Thermal magnetization of the spin-½ XY model in a field on the CdSO₄ net with two types of bond at T = 8

The infinite CdSO₄ net has sites A and B in each cell (x,y,z). With a bare letter meaning cell 0, the bonds of type 1 are the translates of A–A(0,1,0), A–B and B–B(1,0,0); those of type 2 are the translates of A–B(0,0,−1). Each site has Pauli matrices X, Y, Z, and H is the sum of XᵢXⱼ + YᵢYⱼ over bonds of type 1, −(1/2) XᵢXⱼ − (1/2) YᵢYⱼ over bonds of type 2 and −2 Zᵢ over sites. Bound ⟨Z₁⟩, where spin 1 is on A, in any equilibrium state at temperature T = 8 that has all of H's symmetries.

Bounds are rounded outwards (lower ones down, upper ones up), unless marked "about". Gaps come from the printed numbers.

In equilibrium no local operator a can lower the free energy, which gives the energy–entropy balance ⟨a†[H,a]⟩/T ≥ ⟨a†a⟩ ln(⟨a†a⟩/⟨aa†⟩). The right side is convex, and so at least its tangent (1 + t)⟨a†a⟩ − c⟨aa†⟩ whenever c ≥ eᵗ.

Number the nearby sites 2 = A(0,1,0), 3 = A(0,−1,0), 4 = B, 5 = B(0,0,−1), 6 = A(0,2,0), 7 = B(0,1,0), 8 = B(0,1,−1). Then [H, X₁] = −2iZ₁Y₂ − 2iZ₁Y₃ − 2iZ₁Y₄ + iZ₁Y₅ − 4iY₁ and [H, Z₁] = −2iY₁X₂ − 2iY₁X₃ + 2iX₁Y₂ + 2iX₁Y₃ − 2iY₁X₄ + 2iX₁Y₄ + iY₁X₅ − iX₁Y₅, and so on. Symmetry, with complex conjugation, reduces the averages needed below to m₁ = ⟨Z₁⟩, m₂ = ⟨X₁X₂⟩, m₃ = ⟨X₁X₄⟩, m₄ = ⟨X₁X₅⟩, m₅ = ⟨Z₁Z₂⟩, m₆ = ⟨X₂X₃⟩, m₇ = ⟨X₂X₄⟩, m₈ = ⟨X₂X₅⟩, m₉ = ⟨Z₁X₂X₃⟩, m₁₀ = ⟨Z₁X₂X₄⟩ and m₁₁ = ⟨Z₁X₂X₅⟩. Each inequality is scaled to whole numbers.

For a lower bound:
a = X₂ + iY₂ has ⟨a†a⟩ = 2 − 2m₁, ⟨aa†⟩ = 2 + 2m₁ and ⟨a†[H,a]⟩ = −8 + 8m₁ − 8m₂ − 4m₃ + 2m₄, and with t = 0, c = 1 gives −4 + 20m₁ − 4m₂ − 2m₃ + m₄ ≥ 0.
a = X₂ + iY₂ + Z₁X₂ + iZ₁Y₂ has ⟨a†a⟩ = 4 − 4m₅, ⟨aa†⟩ = 4 + 8m₁ + 4m₅ and ⟨a†[H,a]⟩ = −16 − 32m₂ − 16m₃ + 8m₄ + 16m₅, and with t = 1/2, c = 5/3 gives −4 + 40m₁ − 12m₂ − 6m₃ + 3m₄ + 44m₅ ≥ 0.
a = Z₂ − iX₁Y₂ + iY₁X₂ − Z₁ has ⟨a†a⟩ = 4 − 8m₂ − 4m₅, ⟨aa†⟩ = 4 + 8m₂ − 4m₅ and ⟨a†[H,a]⟩ = 16 − 48m₂ − 16m₃ + 8m₄ − 16m₅ + 16m₆ + 16m₇ − 8m₈, and with t = 3/2, c = 9/2 gives 10 + 50m₂ − 2m₃ + m₄ − 10m₅ + 2m₆ + 2m₇ − m₈ ≥ 0.
Added with weights 46, 1, 4, these make −148 + 960m₁ + 4m₂ − 106m₃ + 53m₄ + 4m₅ + 8m₆ + 8m₇ − 4m₈ ≥ 0. As no m exceeds 1 in size, m₁ ≥ −13/320, about −0.041.

For an upper bound:
a = X₂ − iY₂ − X₁ + iY₁ has ⟨a†a⟩ = 4 + 4m₁ − 4m₂, ⟨aa†⟩ = 4 − 4m₁ − 4m₂ and ⟨a†[H,a]⟩ = 16 + 8m₁ − 32m₂ − 8m₃ + 4m₄ − 8m₅ − 8m₉ − 8m₁₀ + 4m₁₁, and with t = 1/2, c = 5/3 gives 16 − 70m₁ − 28m₂ − 6m₃ + 3m₄ − 6m₅ − 6m₉ − 6m₁₀ + 3m₁₁ ≥ 0.
a = X₂ − iY₂ + X₁ − iY₁ has ⟨a†a⟩ = 4 + 4m₁ + 4m₂, ⟨aa†⟩ = 4 − 4m₁ + 4m₂ and ⟨a†[H,a]⟩ = 16 + 24m₁ − 8m₃ + 4m₄ + 8m₅ + 8m₉ + 8m₁₀ − 4m₁₁, and with t = 1, c = 11/4 gives 10 − 32m₁ + 6m₂ − 2m₃ + m₄ + 2m₅ + 2m₉ + 2m₁₀ − m₁₁ ≥ 0.
a = X₂ − iY₂ + X₁ − iY₁, again, with t = 3/2, c = 9/2 gives 20 − 50m₁ + 16m₂ − 2m₃ + m₄ + 2m₅ + 2m₉ + 2m₁₀ − m₁₁ ≥ 0.
Added with weights 1, 2, 1, these make 56 − 184m₁ − 12m₃ + 6m₄ ≥ 0. As no m exceeds 1 in size, m₁ ≤ 37/92, about 0.402.

Imposing this for every a on k connected sites, at 12 equally spaced t up to ±1.1, with stationarity and positive density matrices on k + 1 sites, is a semidefinite program. Gaps are relative to the last interval's midpoint, 0.230.
k | shapes of k sites | unknown averages | m₁ ≥ | m₁ ≤ | gap | time
1 | 1 | 7 | −0.106 | 0.409 | 224% | 0.08 s
2 | 3 | 30 | 0.167 | 0.285 | 51% | 0.3 s
3 | 4 | 273 | 0.189 | 0.271 | 36% | 8 s

At k = 3, the range is [−1.000, 1.000] without the balance inequalities, [0.189, 0.517] with only the negative t, [0.157, 0.271] with only the positive t, and [0.186, 0.275] with four t up to ±0.9. Leaving out stationarity changes neither end by as much as 0.001. At other temperatures, with the t spaced to suit, it is [0.059, 0.065] at T = 32, [0.112, 0.133] at T = 16, [0.229, 0.503] at T = 4 and [0.164, 0.739] at T = 2.